Temple's bound by hand for the lowest Pᵉ level of charges −3, −1, +6 with masses 1, 1, 4

Particles 1, 2 and 3 have charges −3, −1, +6 and masses 1, 1, 4, and move in continuous space. With ħ = 1,
H = p₁²/2 + p₂²/2 + p₃²/8 − 18/r₁ − 6/r₂ + 3/r₁₂,
where r₁ and r₂ are measured from particle 3 and p₃ = −p₁ − p₂.
The Pᵉ sector has L = 1 and even parity. It has no s orbitals, so its continuum starts at E∞ = −32.4, the 2p energy of the pair (1, 3), whose reduced mass is 0.8. Enclose its lowest level E₁ with a single exponential, relative to the binding energy B = E∞ − E₁.

Bounds are rounded outwards (lower ones down, upper ones up). Gaps and the final percentages come from the printed numbers.

Removing the recoil. Particle 3's kinetic energy and a share of particle 1's attraction form a hydrogenic problem, with no s wave in this sector, so p₃²/8 − 3.6/r₁ ≥ −4 × 3.6²/8. That leaves an atom with a fixed centre:
H ≥ H′ = p₁²/2 + p₂²/2 − 14.4/r₁ − 6/r₂ + 3/r₁₂ − 6.48

The next level. Removing the positive term 3/r₁₂ lowers the first levels to −36.9 (2p2p), −34.4 (2p3p), −33.525 (2p4p) and −33.12 (2p5p). On 2p2p, 2p3p and 2p4p, r₁₂ has the matrix D ≈ [0.91299, −0.27704, −0.11352; −0.27704, 2.1199, −0.61635; −0.11352, −0.61635, 3.8542], and by Cauchy–Schwarz 1/r₁₂ is at least the operator that is D⁻¹ on them and 0 elsewhere (Bazley's projection). Adding 3D⁻¹ to their energies gives [−33.43794, 0.50560, 0.18282; 0.50560, −32.84200, 0.26404; 0.18282, 0.26404, −32.69902], with eigenvalues −33.7277, −32.9536 and −32.2977. 2p5p and the higher states stay put, so, rounding down, E₂ ≥ −33.12. With no level in between, (H − E₁)(H + 33.12) ≥ 0, which is Temple's E₁ ≥ ⟨H⟩ − σ²/(−33.12 − ⟨H⟩) for a state with ⟨H⟩ < −33.12 and variance σ².

An uncorrelated function. Take φ = A exp(−7.2r₁ − r₂), with wⱼ = xⱼ + iyⱼ, A = w₁z₂ − z₁w₂ and θᵢ the angle at particle i:
Hφ/φ = −33.025 − 3.5/r₂ + 3/r₁₂ − 1.8 cos θ₃.
Here ⟨1/r₂⟩ = 0.5, ⟨1/r₁₂⟩ ≈ 0.491069 and ⟨cos θ₃⟩ = 0, so ⟨H⟩ ≈ −33.025000 − 1.750000 + 1.473207 = −33.301793, which rounds up to −33.30179. Also ⟨1/r₁₂²⟩ ≈ 0.317228, ⟨1/r₂²⟩ = 1/3, ⟨1/(r₂r₁₂)⟩ ≈ 0.320068, ⟨cos² θ₃⟩ = 0.2 and ⟨cos θ₃/r₁₂⟩ ≈ 0.0207039. The covariances of 1/r₂, 1/r₁₂ and cos θ₃ are
[0.083333, 0.074534, 0; 0.074534, 0.076079, 0.020704; 0, 0.020704, 0.20000].
Weighted by the coefficients in Hφ/φ, the diagonal gives 1.0208 + 0.6847 + 0.6480 and the cross terms −1.7888, so σ² ≈ 0.5647. Subtracting 0.5647/0.18179 gives −36.409 ≤ E₁ ≤ −33.30179.

A correlated function. Take φ = A exp(−7.2r₁ − 0.9r₂ − 0.15r₁₂):
Hφ/φ = −32.92875 − 3.75/r₂ + 3.6/r₁₂ − 1.08 cos θ₁ − 0.135 cos θ₂ − 1.62 cos θ₃.
Here ⟨1/r₂⟩ ≈ 0.523536, ⟨1/r₁₂⟩ ≈ 0.516214, ⟨cos θ₁⟩ ≈ 0.122559, ⟨cos θ₂⟩ ≈ 0.980476 and ⟨cos θ₃⟩ ≈ 0.0204266, so ⟨H⟩ ≈ −32.928750 − 1.963260 + 1.858370 − 0.132364 − 0.132364 − 0.033091 = −33.331459, which rounds up to −33.33145. The covariances of 1/r₂, 1/r₁₂, cos θ₁, cos θ₂ and cos θ₃ are
[0.090587, 0.081465, 0.022629, −0.0077630, −1.6173e-4; 0.081465, 0.084417, −9.1851e-4, −0.0073480, 0.022629; 0.022629, −9.1851e-4, 0.19804, −0.0020411, −0.19259; −0.0077630, −0.0073480, −0.0020411, 0.0017304, −0.0021564; −1.6173e-4, 0.022629, −0.19259, −0.0021564, 0.20034].
Weighted by the coefficients in Hφ/φ, the diagonal gives 1.2739 + 1.0940 + 0.2310 + 0.00003 + 0.5258 and the cross terms −2.9512, so σ² ≈ 0.1735. Subtracting 0.1735/0.21145 gives −34.152 ≤ E₁ ≤ −33.33145.

For scale, a separate calculation with 91 Hylleraas terms gives −33.37977 ≤ E₁ ≤ −33.37901, whose upper end gives B ≈ 0.979. These are several choices of exp(−αr₁ − βr₂ + γr₁₂), some tuned on a coarse grid:
choice | α, β, γ | E₁ ≤ | σ² | E₁ ≥ | gap/B
hydrogenic | 7.2, 2.4, 0 | −32.698 | 4.49 | none, as ⟨H⟩ > −33.12 | –
tuned for ⟨H⟩ at γ = 0 | 7.2, 1.3, 0 | −33.350 | 0.836 | −36.99 | 3.7
tuned for Temple at γ = 0 | 7.2, 1, 0 | −33.30179 | 0.5647 | −36.409 | 3.2
tuned for ⟨H⟩ | 7.2, 1.1, −0.2 | −33.3704 | 0.262 | −34.417 | 1.1
tuned for Temple | 7.2, 0.9, −0.15 | −33.33145 | 0.1735 | −34.152 | 0.84
exact cusps | 7.2, 2.4, 0.75 | −32.696 | 16.9 | none, as ⟨H⟩ > −33.12 | –

One more term, ψ = (1 + t f) A exp(−7.2r₁ − 0.9r₂ − 0.15r₁₂), with t chosen for the lower bound:
f | t | E₁ ≤ | σ² | E₁ ≥ | gap/B
r₁₂² | −0.0051 | −33.338 | 0.167 | −34.105 | 0.78
r₁r₂ cos θ₃ | 0.011 | −33.3318 | 0.1585 | −34.081 | 0.77
r₂² | 0.018 | −33.305 | 0.149 | −34.111 | 0.82
The table leaves out f = r₁₂, (r₁ − r₂)², r₁r₂, r₁, r₂ and (r₁₂ − r₂), each of which removes under 3% of the lower bound's error. For f = r₁r₂ cos θ₃, in Lehmann's form, E₁ ≥ −33.12 + ‖(H + 33.12)ψ‖²/⟨ψ|H + 33.12|ψ⟩ ≈ −33.12 − (0.21822 − 2.5904t + 113.95t²)/(0.21146 + 0.095187t − 4.3370t²), which at t = 0.011 is at least −34.081.

Measured from −33.37901, that function's upper bound is 4.8% of B higher and its lower bound 72% lower, against 360% without repulsion. Bazley's small matrix itself gives E₁ ≥ −33.728, which is 36% lower, and so beats every Temple bound from these one- and two-term functions.